²³Na in the d5/2–s1/2–d3/2 shell model with a contact force, spin 11/2

²³Na is modelled as three protons and four neutrons outside an inert ¹⁶O core, in the finite basis of the orbits 0d5/2, 1s1/2 and 0d3/2 at ε = 0, 0.9 and 5.1 MeV. They interact only through the contact force −C b³ δ(r₁ − r₂), for oscillator orbitals of length b, with C = 80 MeV. Bound E, the lowest of the 1,476 levels with spin I = 11/2.

Bounds are rounded outwards (lower ones down, upper ones up). Gaps come from the printed numbers.

Diagonal elements of the interaction V, in MeV:
d5/2–d5/2, J = 0…5: −4.00, −2.17, −0.91, −1.22, −0.38, −1.90
d5/2–s1/2, J = 2, 3: −0.63, −1.59 (T = 0) and −0.95, 0 (T = 1)
d5/2–d3/2, J = 1…4: −4.80, −1.90, −0.99, −1.90 (T = 0) and 0, −0.46, 0, −1.52 (T = 1)
s1/2–s1/2, J = 0, 1: −3.25, −3.25
s1/2–d3/2, J = 1, 2: −1.59, −0.95 (T = 0) and 0, −0.63 (T = 1)
d3/2–d3/2, J = 0…3: −2.67, −1.60, −0.53, −1.60
Between J = 0 pairs in d5/2, s1/2, d3/2, V ≈ [−4.00, −1.37, −3.27; −1.37, −3.25, −1.12; −3.27, −1.12, −2.67].

Average over all determinants of protons (d5/2)³, neutrons (d5/2)⁴. Pair counts times means of the unrounded V, isospin 0 then 1, are 7·(−1.714) + 14·(−0.800) for d5/2–d5/2. With Σε = 0, this centroid, taken without regard to spin, is −23.20.

H is the sum over 21 pairs of V + (ε₁ + ε₂)/6, whose lowest eigenvalues, with their (J, T), are at least −6.878 (0, 1), −6.831 (1, 0), −2.723 (3, 0) and −2.460 (2, 1). So E ≥ 21·(−6.878) ≥ −144.44. By Sasaki's bound one pair state holds at most (7 − 1)/2 = 3 pairs, so filling the multiplets gives E ≥ 9·(−6.878) + 9·(−6.831) + 3·(−2.723) ≥ −131.55.

Minimizing ⟨H⟩ over two-body density matrices that obey necessary conditions gives a lower bound. Coupled to good angular momentum, the matrix has 63 entries, with ⟨I²⟩ = 143/4 (which fixes the spin only on average) and ⟨T²⟩ ≥ 3/4. D, Q and G require ⟨O†O⟩ ≥ 0 for O = aa, a†a† and a†a, and T1 and T2 require ⟨O†O + OO†⟩ ≥ 0 for a†a†a† and a†a†a, in blocks labelled by the rank and isospin of O. Where a row's optimum clearly violates a block not yet imposed, one is named.
conditions | blocks, largest size | E ≥ | gap | violated eigenvalue | time
D | 10, 5 | −97.36 | 852% | G(1, 0): −2.9 | 30 ms
DQ | 20, 5 | −97.10 | 849% | G(1, 0): −2.5 | 60 ms
DG | 22, 8 | −43.09 | 155% | T2(3/2, 1/2): −0.19 | 90 ms
DQG | 32, 8 | −43.09 | 155% | T2(3/2, 1/2): −0.19 | 90 ms
+T1 | 45, 22 | −43.00 | 154% | T2(3/2, 1/2): −0.17 | 0.2 s
+T2 | 60, 66 | −37.84 | 88% | – | 1 s
From above, diagonalization (3,303 states, 0.2 s) gives −30.99. So −37.84 ≤ E ≤ −30.99 MeV, with the lower bound from the +T2 row, whose own certificate isn't printed. Gaps to that upper bound are shares of 7.79 MeV, the trial state's gain below the centroid.

In the trial state, the DQG certificate's squares make up its gap of 12.10 MeV (G 66%, D 34%). Of its 12 G blocks, these matter most. Listed, from unrounded values, are the lowest eigenvalue at the DQ optimum, the MeV lost if the block is dropped, its squares' value in the trial state, and the main transitions in its leading square.
block | eigenvalue | loss | value | transitions
(1, 0) | −2.50 | 9.5 | 0.81 | 47% d3/2→d5/2, 28% d3/2→d3/2, 14% s1/2→s1/2
(3, 0) | −0.98 | 5.5 | 2.41 | 37% d3/2→d5/2, 31% d5/2→d5/2, 27% d3/2→d3/2
(2, 0) | −1.25 | 4.6 | 1.75 | 37% d3/2→s1/2, 32% s1/2→d5/2, 23% d5/2→s1/2
(1, 1) | −0.78 | 3.9 | 2.15 | 43% d3/2→d5/2, 21% d5/2→d5/2, 17% s1/2→s1/2
(3, 1) | −0.13 | 0.085 | 0.78 | 41% d5/2→d5/2, 31% d3/2→d5/2, 12% d5/2→s1/2
(2, 1) | −0.23 | 0.0085 | 0.10 | 38% d3/2→s1/2, 20% s1/2→d5/2, 14% d3/2→d5/2

The orbits' occupations (uncertified), and the number of pairs in the fullest J = 0 isotriplet:
optimum | d5/2 | s1/2 | d3/2 | pairs
DQ | 3.86 | 2.00 | 1.14 | 13.08
DQG | 4.54 | 1.51 | 0.94 | 1.84
+T1 | 4.48 | 1.47 | 1.05 | 1.94
+T2 | 4.84 | 1.29 | 0.87 | 1.61
diagonalization | 5.14 | 0.56 | 1.30 | 1.34

The lowest level of each of these spins, with the same H, has these two lower bounds and upper bound:
I | DQG | +T2 | E ≤
1/2 | −47.22 | −42.78 | −37.04
3/2 | −46.92 | −42.60 | −35.92
5/2 | −46.37 | −42.03 | −37.18
7/2 | −45.56 | −41.08 | −33.87
9/2 | −44.47 | −39.70 | −33.60
11/2 | −43.09 | −37.84 | −30.99
13/2 | −41.38 | −35.48 | −30.48
These figures can't order I = 1/2, 3/2, 7/2, 9/2 or 11/2 against I = 5/2. Above the I = 5/2 level, I = 13/2 lies at 1.70 to 11.55 MeV.